Traces of powers of H for a cluster–Ising model on a star with three arms

Each site has a spin ½ with Pauli matrices X, Y, Z, and a string is a product of these. From symmetries and four moments of the spectrum, bound the lowest eigenvalue E₀ of
  (a) H = −X₁Z₂Z₃Z₄ − Z₁X₂ − Z₁X₃ − Z₁X₄ − 2Y₁Y₂ − 2Y₁Y₃ − 2Y₁Y₄
  (b) H = −2X₁Z₂Z₃Z₄ − 2Z₁X₂ − 2Z₁X₃ − 2Z₁X₄ + Y₁Y₂ + Y₁Y₃ + Y₁Y₄

Bounds are rounded outwards (lower ones down, upper ones up). Percentages come from the rounded numbers as printed.

(a) Let τ be the trace divided by 16, which picks out the constant term. Then τ(H) = 0 and τ(H²) = 1 + 1 + 1 + 1 + 4 + 4 + 4 = 16. The commuting pairs give
  2(−X₁Z₂Z₃Z₄)(−Z₁X₂) = 2Y₁Y₂Z₃Z₄
  2(−X₁Z₂Z₃Z₄)(−Z₁X₃) = 2Y₁Z₂Y₃Z₄
  2(−X₁Z₂Z₃Z₄)(−Z₁X₄) = 2Y₁Z₂Z₃Y₄
  2(−X₁Z₂Z₃Z₄)(−2Y₁Y₂) = 4Z₁X₂Z₃Z₄
  2(−X₁Z₂Z₃Z₄)(−2Y₁Y₃) = 4Z₁Z₂X₃Z₄
  2(−X₁Z₂Z₃Z₄)(−2Y₁Y₄) = 4Z₁Z₂Z₃X₄
  2(−Z₁X₂)(−Z₁X₃) = 2X₂X₃
  2(−Z₁X₂)(−Z₁X₄) = 2X₂X₄
  2(−Z₁X₂)(−2Y₁Y₂) = 4X₁Z₂
  2(−Z₁X₃)(−Z₁X₄) = 2X₃X₄
  2(−Z₁X₃)(−2Y₁Y₃) = 4X₁Z₃
  2(−Z₁X₄)(−2Y₁Y₄) = 4X₁Z₄
  2(−2Y₁Y₂)(−2Y₁Y₃) = 8Y₂Y₃
  2(−2Y₁Y₂)(−2Y₁Y₄) = 8Y₂Y₄
  2(−2Y₁Y₃)(−2Y₁Y₄) = 8Y₃Y₄
so H² = 16 + 2Y₁Y₂Z₃Z₄ + 2Y₁Z₂Y₃Z₄ + 2Y₁Z₂Z₃Y₄ + 4Z₁X₂Z₃Z₄ + 4Z₁Z₂X₃Z₄ + 4Z₁Z₂Z₃X₄ + 2X₂X₃ + 2X₂X₄ + 4X₁Z₂ + 2X₃X₄ + 4X₁Z₃ + 4X₁Z₄ + 8Y₂Y₃ + 8Y₂Y₄ + 8Y₃Y₄. Pairing equal strings, τ(H³) = 0 and τ(H⁴) = 16² + 2² + 2² + 2² + 4² + 4² + 4² + 2² + 2² + 4² + 2² + 4² + 4² + 8² + 8² + 8² = 568.

By Samuelson's inequality, a value taken by a fraction w of a list is within √(variance·(1/w − 1)) of its mean. With w = 1/16, E₀ ≥ −√(16·15) = −4√15 ≥ −15.4920.

The same inequality holds for the spectrum of (H − 3/2)². For (H − a)², the mean is τ(H²) + a² and the variance is τ(H⁴) − τ(H²)² − 4aτ(H³) + 4a²τ(H²). Here the mean is 16 + 9/4 = 73/4 and the variance is 568 − 256 + 144 = 456. So (E₀ − 3/2)² ≤ 73/4 + √(456·15) = 73/4 + 6√190, and E₀ ≥ −8.5477.

The best mixed state proportional to (H − b)² has as its energy the lower root of τ(H²)x² − τ(H³)x − τ(H²)². From 16x² − 256 = 0, E₀ ≤ −4. To do better, start from the state with Y₁Y₂ = Y₁Y₃ = X₁Z₂Z₃Z₄ = Y₁Y₄ = 1. With c = cos θ and s = sin θ, U = exp(iθG/2) has U†PU = cP + i·sPG if P anticommutes with G. Apply U in turn for
  G = X₁Y₂X₄, c₁ = 24/25, s₁ = −7/25
  G = X₁X₂Y₃, c₂ = 40/41, s₂ = −9/41
Only products of the fixed strings have nonzero means in the starting state, so ⟨X₁Z₂Z₃Z₄⟩ = 1, ⟨Z₁X₂⟩ = −c₁s₂ = 216/1025, ⟨Z₁X₃⟩ = 0, ⟨Z₁X₄⟩ = −s₁c₂ = 56/205, ⟨Y₁Y₂⟩ = c₁ = 24/25, ⟨Y₁Y₃⟩ = c₁c₂ = 192/205, ⟨Y₁Y₄⟩ = c₂ = 40/41. This gives ⟨H⟩ = −1 − 216/1025 − 56/205 − 2·(24/25) − 2·(192/205) − 2·(40/41) = −7409/1025 ≤ −7.2282.

Hence −8.5477 ≤ E₀ ≤ −7.2282, a gap of 18% of the trial energy's depth below the spectrum's mean (at 0). Numerically (uncertified) E₀ ≈ −7.2915, so the lower bound has 95% of the slack.

(b) Here τ(H²) = 4 + 4 + 4 + 4 + 1 + 1 + 1 = 19. The commuting pairs give
  2(−2X₁Z₂Z₃Z₄)(−2Z₁X₂) = 8Y₁Y₂Z₃Z₄
  2(−2X₁Z₂Z₃Z₄)(−2Z₁X₃) = 8Y₁Z₂Y₃Z₄
  2(−2X₁Z₂Z₃Z₄)(−2Z₁X₄) = 8Y₁Z₂Z₃Y₄
  2(−2X₁Z₂Z₃Z₄)(Y₁Y₂) = −4Z₁X₂Z₃Z₄
  2(−2X₁Z₂Z₃Z₄)(Y₁Y₃) = −4Z₁Z₂X₃Z₄
  2(−2X₁Z₂Z₃Z₄)(Y₁Y₄) = −4Z₁Z₂Z₃X₄
  2(−2Z₁X₂)(−2Z₁X₃) = 8X₂X₃
  2(−2Z₁X₂)(−2Z₁X₄) = 8X₂X₄
  2(−2Z₁X₂)(Y₁Y₂) = −4X₁Z₂
  2(−2Z₁X₃)(−2Z₁X₄) = 8X₃X₄
  2(−2Z₁X₃)(Y₁Y₃) = −4X₁Z₃
  2(−2Z₁X₄)(Y₁Y₄) = −4X₁Z₄
  2(Y₁Y₂)(Y₁Y₃) = 2Y₂Y₃
  2(Y₁Y₂)(Y₁Y₄) = 2Y₂Y₄
  2(Y₁Y₃)(Y₁Y₄) = 2Y₃Y₄
so H² = 19 + 8Y₁Y₂Z₃Z₄ + 8Y₁Z₂Y₃Z₄ + 8Y₁Z₂Z₃Y₄ − 4Z₁X₂Z₃Z₄ − 4Z₁Z₂X₃Z₄ − 4Z₁Z₂Z₃X₄ + 8X₂X₃ + 8X₂X₄ − 4X₁Z₂ + 8X₃X₄ − 4X₁Z₃ − 4X₁Z₄ + 2Y₂Y₃ + 2Y₂Y₄ + 2Y₃Y₄. Pairing equal strings, τ(H³) = 0 and τ(H⁴) = 19² + 8² + 8² + 8² + 4² + 4² + 4² + 8² + 8² + 4² + 8² + 4² + 4² + 2² + 2² + 2² = 853.

With w = 1/16, E₀ ≥ −√(19·15) = −√285 ≥ −16.8820.

The same inequality holds for the spectrum of (H − 3/2)². Here the mean is 19 + 9/4 = 85/4 and the variance is 853 − 361 + 171 = 663. So (E₀ − 3/2)² ≤ 85/4 + √(663·15) = 85/4 + 3√1105, and E₀ ≥ −9.4989.

From 19x² − 361 = 0, E₀ ≤ −√19 ≤ −4.3588. To do better, start from the state with Z₁X₂ = Z₁X₃ = Z₁X₄ = X₁Z₂Z₃Z₄ = 1. Apply U in turn for
  G = X₁Y₂X₄, c₁ = 24/25, s₁ = −7/25
  G = X₁X₂Y₄, c₂ = 24/25, s₂ = −7/25
  G = X₁X₂Y₃, c₃ = 24/25, s₃ = −7/25
Then ⟨X₁Z₂Z₃Z₄⟩ = 1, ⟨Z₁X₂⟩ = c₂c₃ + s₁s₂s₃ = 14057/15625, ⟨Z₁X₃⟩ = c₁c₂ = 576/625, ⟨Z₁X₄⟩ = c₁c₃ = 576/625, ⟨Y₁Y₂⟩ = s₁ = −7/25, ⟨Y₁Y₃⟩ = −s₁s₂c₃ + c₂s₃ = −5376/15625, ⟨Y₁Y₄⟩ = s₂c₃ − s₁c₂s₃ = −5376/15625. This gives ⟨H⟩ = −2 − 2·(14057/15625) − 2·(576/625) − 2·(576/625) − 7/25 − 5376/15625 − 5376/15625 ≤ −8.4538.

Hence −9.4989 ≤ E₀ ≤ −8.4538, a gap of 12% of the trial energy's depth below the spectrum's mean (at 0). Numerically E₀ ≈ −8.4641, so the lower bound has over 99% of the slack.